A sum of squares for the cluster model in a field on a square with a triangular roof

Each site has a spin ½ with Pauli matrices X, Y, Z, and a string is a product of these. Enclose the lowest eigenvalue E₀ of
  (a) H = −3X₁Z₂Z₄Z₅ − 3Z₁X₂Z₃Z₅ − Z₂X₃Z₄ − Z₁Z₃X₄ − Z₁Z₂X₅ − X₁ − X₂ − 2X₃ − 2X₄ − 2X₅
  (b) H = −3X₁Z₂Z₄Z₅ − 3Z₁X₂Z₃Z₅ − Z₂X₃Z₄ − Z₁Z₃X₄ − 3Z₁Z₂X₅ − 2X₁ − 2X₂ − X₃ − X₄ − X₅

Bounds are rounded outwards (lower ones down, upper ones up). Unless stated otherwise, percentages come from the rounded numbers as printed.

(a) Giving each term its own lowest eigenvalue, E₀ ≥ −17. The aim is to write the energy as a constant plus squares A†A, whose means cannot be negative. H is unchanged by the site permutation (1 2)(3 4). Average the ground state over the group that this generates, and write ≃ between operators that then have equal means. Then H ≃ −6Z₁X₂Z₃Z₅ − 2Z₁Z₃X₄ − Z₁Z₂X₅ − 2X₁ − 4X₃ − 2X₅. In A†A, two strings with real coefficients leave a cross term only if they commute, and a relative factor i reverses that. Take
  A₁ = 6Z₁X₂Z₃Z₅ − 3Z₁Z₃X₄ − 4iZ₁X₂Z₃Y₅ − 4Y₁Y₂Z₃Z₄
    A₁†A₁ = 77 − 36X₂X₄Z₅ − 48X₅ − 48X₁Z₂Z₄Z₅ − 24X₁Y₂Y₄ ≃ 77 − 36X₁X₃Z₅ − 48X₅ − 48Z₁X₂Z₃Z₅ − 24Y₁X₂Y₃
  A₂ = 3Z₂X₃Z₄ − 2X₁Z₂Z₄ − 2Z₁X₃Z₄X₅
    A₂² = 17 − 12X₁X₃ − 12Z₁Z₂X₅
  A₃ = 4 − 8X₁Z₂Z₄Z₅ + 2iX₁Y₂Z₄Z₅ + 4iX₁Z₂Y₄Z₅ + 2X₁X₃Z₅ + X₂X₄Z₅
    A₃†A₃ = 105 − 64X₁Z₂Z₄Z₅ + 16X₁X₃Z₅ + 8X₂X₄Z₅ − 32X₂ − 64X₄ − 32Z₂X₃Z₄ + 16X₁Y₂Y₄ + 16X₂X₄ + 4X₁X₂X₃X₄ ≃ 105 − 64Z₁X₂Z₃Z₅ + 24X₁X₃Z₅ − 32X₁ − 64X₃ − 32Z₁Z₃X₄ + 16Y₁X₂Y₃ + 16X₁X₃ + 4X₁X₂X₃X₄
Let W = 2A₁†A₁ + 4A₂² + 3A₃†A₃, and compare it with the energy term by term:
operator | coefficient in W | in 48H
Z₁X₂Z₃Z₅ | 2·(−48) + 3·(−64) = −288 | −288
Z₁Z₃X₄ | 3·(−32) = −96 | −96
Z₁Z₂X₅ | 4·(−12) = −48 | −48
X₁ | 3·(−32) = −96 | −96
X₃ | 3·(−64) = −192 | −192
X₅ | 2·(−48) = −96 | −96
X₁X₃Z₅ | 2·(−36) + 3·24 = 0 | 0
Y₁X₂Y₃ | 2·(−24) + 3·16 = 0 | 0
X₁X₃ | 4·(−12) + 3·16 = 0 | 0
X₁X₂X₃X₄ | 3·4 = 12 | 0
1 | 2·77 + 4·17 + 3·105 = 537 | 0
So 48H ≃ W − 537 − 12X₁X₂X₃X₄. As ⟨W⟩ ≥ 0 and no string's mean exceeds 1 in size, E₀ ≥ (−537 − 12)/48 = −183/16 = −11.4375.

For an upper bound, start from the state with Z₁Z₃X₄ = Z₂X₃Z₄ = Z₁Z₂X₅ = Z₁X₂Z₃Z₅ = X₁Z₂Z₄Z₅ = 1. With c = cos θ and s = sin θ, U = exp(iθG/2) has U†PU = cP + i·sPG if P anticommutes with G. Apply U in turn for
  G = Z₂X₃Y₄, c₁ = 15/17, s₁ = −8/17
  G = Z₁Y₃X₄, c₂ = 15/17, s₂ = −8/17
  G = X₁Z₂Z₄Y₅, c₃ = 24/25, s₃ = −7/25
  G = Z₁Y₂X₅, c₄ = 24/25, s₄ = −7/25
Only products of the fixed strings have nonzero means in the starting state, so ⟨X₁Z₂Z₄Z₅⟩ = c₁c₃c₄ = 1728/2125, ⟨Z₁X₂Z₃Z₅⟩ = c₂c₃ = 72/85, ⟨Z₂X₃Z₄⟩ = c₁c₄ = 72/85, ⟨Z₁Z₃X₄⟩ = c₂ = 15/17, ⟨Z₁Z₂X₅⟩ = c₄ = 24/25, ⟨X₁⟩ = −s₁s₂c₃s₄ = 10752/180625, ⟨X₂⟩ = −s₄ = 7/25, ⟨X₃⟩ = −s₂ = 8/17, ⟨X₄⟩ = −s₁c₃ = 192/425, ⟨X₅⟩ = −c₁s₃ = 21/85. This gives ⟨H⟩ = −3·(1728/2125) − 3·(72/85) − 72/85 − 15/17 − 24/25 − 10752/180625 − 7/25 − 2·(8/17) − 2·(192/425) − 2·(21/85) ≤ −10.3484.

Hence −11.4375 ≤ E₀ ≤ −10.3484, a gap of 11% of the trial energy's depth below the spectrum's mean (at 0). Numerically (uncertified) E₀ ≈ −10.9693, so the upper bound has 57% of the slack. Of the unrounded lower bound's slack in the ground state, in shares rounded to add up, the squares in turn hold 65%, 5%, 30%, and the leftover terms 0%.

(b) Term by term, E₀ ≥ −18. Average as before. Then H ≃ −6Z₁X₂Z₃Z₅ − 2Z₁Z₃X₄ − 3Z₁Z₂X₅ − 4X₁ − 2X₃ − X₅. Take
  A₁ = 2Z₁Z₃X₄ − Z₁X₂Z₃ − 2Y₂Z₃Y₅
    A₁² = 9 − 4X₂X₄ − 8Z₁Y₂X₄Y₅ ≃ 9 − 4X₁X₃ − 8Y₁Z₂X₃Y₅
  A₂ = 6Z₁X₂Z₃Z₅ − 2Z₁Z₂X₅ − 2iZ₁X₂Y₃Z₅ − 3X₂X₄Z₅
    A₂†A₂ = 53 − 24Y₂Z₃Y₅ − 24X₃ − 36Z₁Z₃X₄ + 12Z₁Y₂X₄Y₅ ≃ 53 − 24Y₁Z₄Y₅ − 24X₃ − 36Z₁Z₃X₄ + 12Y₁Z₂X₃Y₅
  A₃ = 2X₂ − X₅ + 2iY₂X₃Z₄
    A₃†A₃ = 9 − 4X₂X₅ − 8Z₂X₃Z₄ ≃ 9 − 4X₁X₅ − 8Z₁Z₃X₄
  A₄ = 4 − 3Z₁X₂Z₃Z₅ − X₁ − X₃ − X₅
    A₄² = 28 − 24Z₁X₂Z₃Z₅ − 8X₁ − 8X₃ − 8X₅ + 2X₁X₃ + 2X₁X₅ + 2X₃X₅
  A₅ = 2Z₁Z₃X₄ − iY₁Z₃X₄ − X₂X₄Z₅ − Z₂Z₃X₄X₅
    A₅†A₅ = 7 − 4X₁ − 4Z₁X₂Z₃Z₅ − 4Z₁Z₂X₅ + 2Y₂Z₃Y₅ ≃ 7 − 4X₁ − 4Z₁X₂Z₃Z₅ − 4Z₁Z₂X₅ + 2Y₁Z₄Y₅
  A₆ = Z₂X₃ − 2Z₂X₅ + 2iY₁Z₂Z₄Z₅
    A₆†A₆ = 9 − 4X₃X₅ − 8Y₁Z₄Y₅
Let W = 3A₁² + 2A₂†A₂ + 3A₃†A₃ + 6A₄² + 36A₅†A₅ + 3A₆†A₆:
operator | in W | in 48H
Z₁X₂Z₃Z₅ | 6·(−24) + 36·(−4) = −288 | −288
Z₁Z₃X₄ | 2·(−36) + 3·(−8) = −96 | −96
Z₁Z₂X₅ | 36·(−4) = −144 | −144
X₁ | 6·(−8) + 36·(−4) = −192 | −192
X₃ | 2·(−24) + 6·(−8) = −96 | −96
X₅ | 6·(−8) = −48 | −48
X₁X₃ | 3·(−4) + 6·2 = 0 | 0
Y₁Z₂X₃Y₅ | 3·(−8) + 2·12 = 0 | 0
Y₁Z₄Y₅ | 2·(−24) + 36·2 + 3·(−8) = 0 | 0
X₁X₅ | 3·(−4) + 6·2 = 0 | 0
X₃X₅ | 6·2 + 3·(−4) = 0 | 0
1 | 3·9 + 2·53 + 3·9 + 6·28 + 36·7 + 3·9 = 607 | 0
So 48H ≃ W − 607. As ⟨W⟩ ≥ 0, E₀ ≥ −607/48 ≥ −12.6459.

For an upper bound, start from the state with Z₁Z₃X₄ = Z₂X₃Z₄ = Z₁Z₂X₅ = Z₁X₂Z₃Z₅ = X₁Z₂Z₄Z₅ = 1. Apply U in turn for
  G = Y₂X₃Z₄, c₁ = 24/25, s₁ = −7/25
  G = Y₁Z₃X₄, c₂ = 24/25, s₂ = −7/25
Then ⟨X₁Z₂Z₄Z₅⟩ = ⟨Z₂X₃Z₄⟩ = c₁ = 24/25, ⟨Z₁X₂Z₃Z₅⟩ = ⟨Z₁Z₃X₄⟩ = c₂ = 24/25, ⟨Z₁Z₂X₅⟩ = c₁c₂ = 576/625, ⟨X₁⟩ = −s₂ = 7/25, ⟨X₂⟩ = −s₁ = 7/25, ⟨X₃⟩ = ⟨X₄⟩ = ⟨X₅⟩ = 0. This gives ⟨H⟩ = −3·(24/25) − 3·(24/25) − 24/25 − 24/25 − 3·(576/625) − 2·(7/25) − 2·(7/25) = −11.5648.

Hence −12.6459 ≤ E₀ ≤ −11.5648, a gap of 9.3% of the trial energy's depth below the spectrum's mean (at 0). Numerically E₀ ≈ −12.0389, so the lower bound has 56% of the slack. The squares hold 8%, 14%, 14%, 13%, 35%, 16%.